Ising model on the trillium lattice, with J₁, J₂, J₃, J₄, J₅ and J₆

The infinite trillium lattice has sites (2,1,−1), (0,0,0), (−1,2,1), (1,−1,2), repeated with periods (4,0,0), (0,4,0) and (0,0,4), with metric R² = x² + y² + z². Each site has a spin σ = ±1, and H = Σ J σᵢσⱼ, counting each pair once, with couplings labelled by symmetry class.

class | R² | example | pairs per site
1 | 6 | (2,1,−1) to (0,0,0) | 3
2 | 14 | (0,0,0) to (3,2,1) | 6
3 | 16 | (0,0,0) to (4,0,0) | 3
4 | 22 | (0,0,0) to (−3,3,2) | 3
5 | 30 | (0,0,0) to (−5,2,1) | 6
6 | 32 | (4,0,0) to (0,4,0) | 3

Bound the ground-state energy per site, E₀, for (J₁, J₂, J₃, J₄, J₅, J₆) = (10, −1, −11, 3, 5, 3), (−5, 2, 1, −2, −1, 2) and (5, 3, −2, 1, 1, 5).

With spatial averages C = ⟨σᵢσⱼ⟩, the energy per site is E = 3J₁C₁ + 6J₂C₂ + 3J₃C₃ + 3J₄C₄ + 6J₅C₅ + 3J₆C₆. An inequality that holds in every state of a small cluster can be averaged over all the cluster's symmetry images. That makes it a linear constraint on these moments in any configuration, periodic or not. Below, a, b, c, … are the values on a cluster's sites, in order, and brackets give the classes of their pairs. Each step adds a constraint that the last optimum violates, and minimizes E again. The steps were picked from a wider search, with the final certificate known.

For (10, −1, −11, 3, 5, 3), E = 30C₁ − 6C₂ − 33C₃ + 9C₄ + 30C₅ + 9C₆. Term by term, E ≥ −117 at the moments (C₁, C₂, C₃, C₄, C₅, C₆) = (−1, 1, 1, −1, −1, −1).
On the equilateral triangle a (−2,1,−1), b (0,0,0), c (−1,2,1) [all pairs in class 1], ⟨(a+b+c)²⟩ = 3 + 6C₁ ≥ 1, as the sum is odd, so L₁ = 1 + 3C₁ ≥ 0. It was −2 at the last optimum; now linear programming gives E ≥ −97 at (−1/3, 1, 1, −1, −1, −1).
On the right triangle a (0,0,0), b (4,0,0), c (0,4,0) [ab, ac in class 3; bc in 6], (b+c−a)² ≥ 1 gives L₂ = 1 − 2C₃ + C₆ ≥ 0. It was −2; now E ≥ −79 at (−1/3, 1, 1, −1, −1, 1).
On (4,0,0), (−1,−2,1), (1,3,2) [ac in 4; ab, bc in 5], (a+b+c)² ≥ 1 gives L₃ = 1 + C₄ + 2C₅ ≥ 0. It was −2; now E ≥ −61 at (−1/3, 1, 1, 1, −1, 1).
On (1,−1,−2), (4,0,0), (0,4,0) [ab in 2; ac in 5; bc in 6], (a−b+c)² ≥ 1 gives L₄ = 1 − C₂ + C₅ − C₆ ≥ 0. It was −2; now E ≥ −49 at (−1/3, −1, 1, 1, −1, 1).
On (−2,1,−1), (0,0,0), (3,2,1) [ab in 1; bc in 2; ac in 5], (a+b+c)² ≥ 1 gives L₅ = 1 + C₁ + C₂ + C₅ ≥ 0. It was −4/3; now E ≥ −47 at (−1/3, 1/3, 1/3, 1, −1, −1/3).
On (1,−1,−2), (4,0,0), (−1,2,1) [ab in 2; ac in 4; bc in 5], (b+c−a)² ≥ 1 gives L₆ = 1 − C₂ − C₄ + C₅ ≥ 0. It was −4/3; now E ≥ −46 at (−1/3, 0, 2/3, 1/3, −2/3, 1/3).
On a (1,−1,−2), b (−2,1,−1), c (0,0,0), d (0,4,0), e (3,2,1) [ac, bc in 1; ab, bd, ce, de in 2; cd in 3; ae in 4; ad, be in 5], ⟨(b+c+e−a−d)²⟩ = 5 − 4C₂ − 2C₃ − 2C₄ + 4C₅ ≥ 1, so L₇ = 2 − 2C₂ − C₃ − C₄ + 2C₅ ≥ 0. It was −1/3; now E ≥ −229/5 at (−1/3, −1/15, 11/15, 1/5, −3/5, 7/15).
The certificate is E + 229/5 = (46/5)L₁ + (81/5)L₂ + (48/5)L₃ + (36/5)L₄ + (12/5)L₅ + (3/5)L₇, in which no term is negative. From above, a search of periodic cells suggests σ = −1 only where z ≡ 0, 1, 4, 7, 8 mod 10 (20-site cell). Per cell 40 of 60, 64 of 120, 8 of 60, 24 of 60, 96 of 120 and 16 of 60 pairs are antiparallel, which matches the optimum, so E₀ = −229/5.
Relative to the ordering energy (a uniformly random configuration’s energy minus this one’s), 229/5, the gap went 155%, 112%, 72%, 33%, 7.0%, 2.6%, 0.44%, 0, and dropping one constraint reopens it to 40% (L₁), 46% (L₂), 42% (L₃), 7.0% (L₄), 7.0% (L₅) or 0.44% (L₇). For general couplings the multipliers are (5J₁ − 7J₂ + J₃ + 3J₄ − 3J₅ + 2J₆)/5 on L₁, (3J₂ − 9J₃ + 3J₄ − 3J₅ − 3J₆)/5 on L₂, (3J₃ + 9J₄ + 6J₅ + 6J₆ − 6J₂)/5 on L₃, (3J₂ − 9J₃ + 3J₄ − 3J₅ − 18J₆)/5 on L₄, (21J₂ − 3J₃ − 9J₄ + 9J₅ − 6J₆)/5 on L₅ and (3J₃ + 6J₅ + 6J₆ − 6J₂ − 6J₄)/5 on L₇. Varying J₆ alone, the proof holds for 5/2 ≤ J₆ ≤ 5. Below 5/2 the structure is beaten by σ = −1 only where y ≡ 1 mod 2 (4-site cell), with moments (−1/3, −1/3, 1, −1/3, −1/3, 1).

For (−5, 2, 1, −2, −1, 2), E = −15C₁ + 12C₂ + 3C₃ − 6C₄ − 6C₅ + 6C₆. With L₁ to L₇, E ≥ −48 at (1, −1, −1, 1, 1, −1).
On (2,1,−1), (0,0,0), (−1,2,1) [ab, bc in 1; ac in 2], (a−b+c)² ≥ 1 gives L₈ = 1 − 2C₁ + C₂ ≥ 0. It was −2; now E ≥ −33 at (0, −1, −1, 1, 1, −1).
On the sites of L₆, (a+b−c)² ≥ 1 gives L₉ = 1 + C₂ − C₄ − C₅ ≥ 0. It was −2; now E ≥ −24 at (1, 1, −1, 1, 1, −1).
On (4,0,0), (0,4,0), (0,0,4) [all pairs in class 6], (a+b+c)² ≥ 1 gives L₁₀ = 1 + 3C₆ ≥ 0. It was −2; now E ≥ −20 at (1, 1, −1, 1, 1, −1/3).
On (0,0,0), (4,0,0), (2,−3,3) [ab in 3; ac, bc in 4], (a+b−c)² ≥ 1 gives L₁₁ = 1 + C₃ − 2C₄ ≥ 0. It was −2; now E ≥ −37/2 at (1/2, 0, −1, 0, 1, −1/3).
On (2,5,−1), (0,0,0), (4,0,0) [bc in 3; ab, ac in 5], (b+c−a)² ≥ 1 gives L₁₂ = 1 + C₃ − 2C₅ ≥ 0. It was −2; now E ≥ −17 at (0, −1, −1, 0, 0, −1/3).
On (1,3,−2), (0,0,0), (3,2,1) [all pairs in class 2], (a+b+c)² ≥ 1 gives L₁₃ = 1 + 3C₂ ≥ 0. It was −2; now E ≥ −16 at (1/3, −1/3, −1/3, 1/3, 1/3, −1/3).
On a (0,0,0), b (4,0,0), c (−1,−2,1), d (2,−3,3), e (2,1,3) [ac in 1; ae, be, cd in 2; ab, de in 3; ad, bd, ce in 4; bc in 5], ⟨(a+b−c−d+e)²⟩ = 5 − 2C₁ + 6C₂ − 6C₄ − 2C₅ ≥ 1, so L₁₄ = 2 − C₁ + 3C₂ − 3C₄ − C₅ ≥ 0. It was −2/3; now E ≥ −15 at (1/3, −1/3, −2/3, 1/6, 1/6, −1/3).
On a (2,1,−1), b (0,0,0), c (4,0,0), d (0,4,0), e (−1,2,1), f (1,−1,2), g (0,0,4), add these lines, whose means follow the arrows:
  −(ab + ac + be + bf + de + fg) → −6C₁
  ae + af + ef − (ad + cf + eg) → 0, in class 2
  bc + bd + bg → 3C₃
  −(ag + ce + df) → −3C₅
  cd + cg + dg → 3C₆
Over 2⁷ states the least sum is −3, so L₁₅ = 1 − 2C₁ + C₃ − C₅ + C₆ ≥ 0. It was −5/6; now E ≥ −38/3 at (1/3, −1/3, 1/3, 1/9, 1/3, −1/3).
On a (2,1,−1), b (0,0,0), c (−1,2,1), d (3,2,1), e (1,−1,2) [ab, ad, bc, be in 1; ac, ae, bd, ce, de in 2; cd in 3], ⟨(a−b+c−d+e)²⟩ = 5 − 8C₁ + 6C₂ − 2C₃ ≥ 1, so L₁₆ = 2 − 4C₁ + 3C₂ − C₃ ≥ 0. It was −2/3; now E ≥ −12 at (1/3, −1/3, −1/3, 1/3, −1/3, −1/3).
The certificate is E + 12 = (1/2)L₈ + (2/3)L₁₀ + (5/6)L₁₃ + 2L₁₄ + 4L₁₅ + L₁₆. Take σ = −1 only where y + z ≡ 0, 1, 7 mod 8 (8-site cell). Per cell 8 of 24, 32 of 48, 16 of 24, 8 of 24, 32 of 48 and 16 of 24 pairs are antiparallel, which matches the optimum, so E₀ = −12.
Relative to the ordering energy, 12, the gap went 300%, 175%, 100%, 67%, 54%, 42%, 33%, 25%, 5.6%, 0, and dropping one constraint reopens it to 11% (L₁₀), 13% (L₁₃), 15% (L₁₄), 25% (L₁₅) or 5.6% (L₁₆). Dropping just L₈ costs nothing. The simpler choice of σ = +1 everywhere has moments (1, 1, 1, 1, 1, 1), so the certificate's nonzero terms are L₁₀ = 4 and L₁₃ = 4, and it lies (2/3)·4 + (5/6)·4 = 6 above the lower bound.

For (5, 3, −2, 1, 1, 5), E = 15C₁ + 18C₂ − 6C₃ + 3C₄ + 6C₅ + 15C₆. With L₁ to L₁₆, E ≥ −21 at (−1/3, −1/3, 1/3, −1, 0, −1/3).
On (2,1,−1), (0,0,0), (−1,−2,1) [ab, bc in 1; ac in 4], (a+b+c)² ≥ 1 gives L₁₇ = 1 + 2C₁ + C₄ ≥ 0. It was −2/3, but (−1/3, −1/3, 1/3, −1/3, −1/3, −1/3) still reaches −21.
On a (2,1,−1), b (0,0,0), c (4,0,0), d (3,−2,1), e (3,2,1), f (1,−1,2), g (2,1,3), add:
  ab + ac + ae + bf + cd + ce + df + eg + fg → 9C₁
  ad + af + bd + be + bg + cf + cg + dg + ef → 9C₂
  ag + bc + de → 3C₃
Over 2⁷ states the least sum is −3, so L₁₈ = 1 + 3C₁ + 3C₂ + C₃ ≥ 0. It was −2/3; now E ≥ −53/3 at (−1/9, −1/3, 1/3, −7/9, −1/9, −1/3).
On the sites of L₁₅, add:
  ac + de + fg − (ab + be + bf) → 0, in class 1
  ad + cf + eg → 3C₂
  −3(bc + bd + bg) → −9C₃
  ag + ce + df → 3C₅
  3(cd + cg + dg) → 9C₆
Over 2⁷ states the least sum is −6, so L₁₉ = 2 + C₂ − 3C₃ + C₅ + 3C₆ ≥ 0. It was −4/9; now E ≥ −81/5 at (−1/15, −1/3, 1/5, −13/15, −1/15, −1/3).
On a (2,1,−1), b (4,0,0), c (0,4,0), d (−1,2,1), e (3,2,1), f (1,−1,2), g (1,3,2), k (2,1,3), l (0,0,4), add:
  ab + ae + be + cd + cg + dg + eg + ek + fk + fl + gk + kl → 12C₁
  ac + ad + af + ag + bf + bk + ce + df + dk + dl + ef + gl → 12C₂
  ak + de + fg → 3C₃
  bg + ck + el → 3C₄
  al + bd + cf → 3C₅
  bc + bl + cl → 3C₆
Over 2⁹ states the least sum is −4, so L₂₀ = 4 + 12C₁ + 12C₂ + 3C₃ + 3C₄ + 3C₅ + 3C₆ ≥ 0. It was −4; now E ≥ −37/3 at (−1/3, −1/9, 1/3, 1/3, 1/9, −1/3).
The certificate is E + 37/3 = (1/2)L₂ + (5/6)L₁₀ + L₁₈ + 3L₁₉ + L₂₀. Take σ = −1 only where 4y + z ≡ 0, 1, 2, 4, 9, 10, 15, 17, 18, 19, 20, 23 mod 24 (24-site cell). Per cell 48 of 72, 80 of 144, 24 of 72, 24 of 72, 64 of 144 and 48 of 72 pairs are antiparallel, which matches the optimum, so E₀ = −37/3.
Relative to the ordering energy, 37/3, the gap went 70%, 70%, 43%, 31%, 0, and dropping one constraint reopens it to 1.6% (L₂), 11% (L₁₀), 1.7% (L₁₈), 22% (L₁₉) or 31% (L₂₀). For general couplings the multipliers are J₁ − 2J₂ − J₄ + 2J₅ on L₁, (2J₂ − 3J₃ + 9J₄ − 20J₅)/2 on L₂, (3J₃ + 3J₄ + 6J₆ − 2J₂ − 16J₅)/6 on L₁₀, 2J₂ − 3J₄ − 2J₅ on L₁₈, 6J₅ − 3J₄ on L₁₉ and J₄ on L₂₀. Varying J₆ alone, the proof holds for J₆ ≥ 25/6.

The searches whose results were kept took 0.6 s, with candidate clusters and inequalities already listed.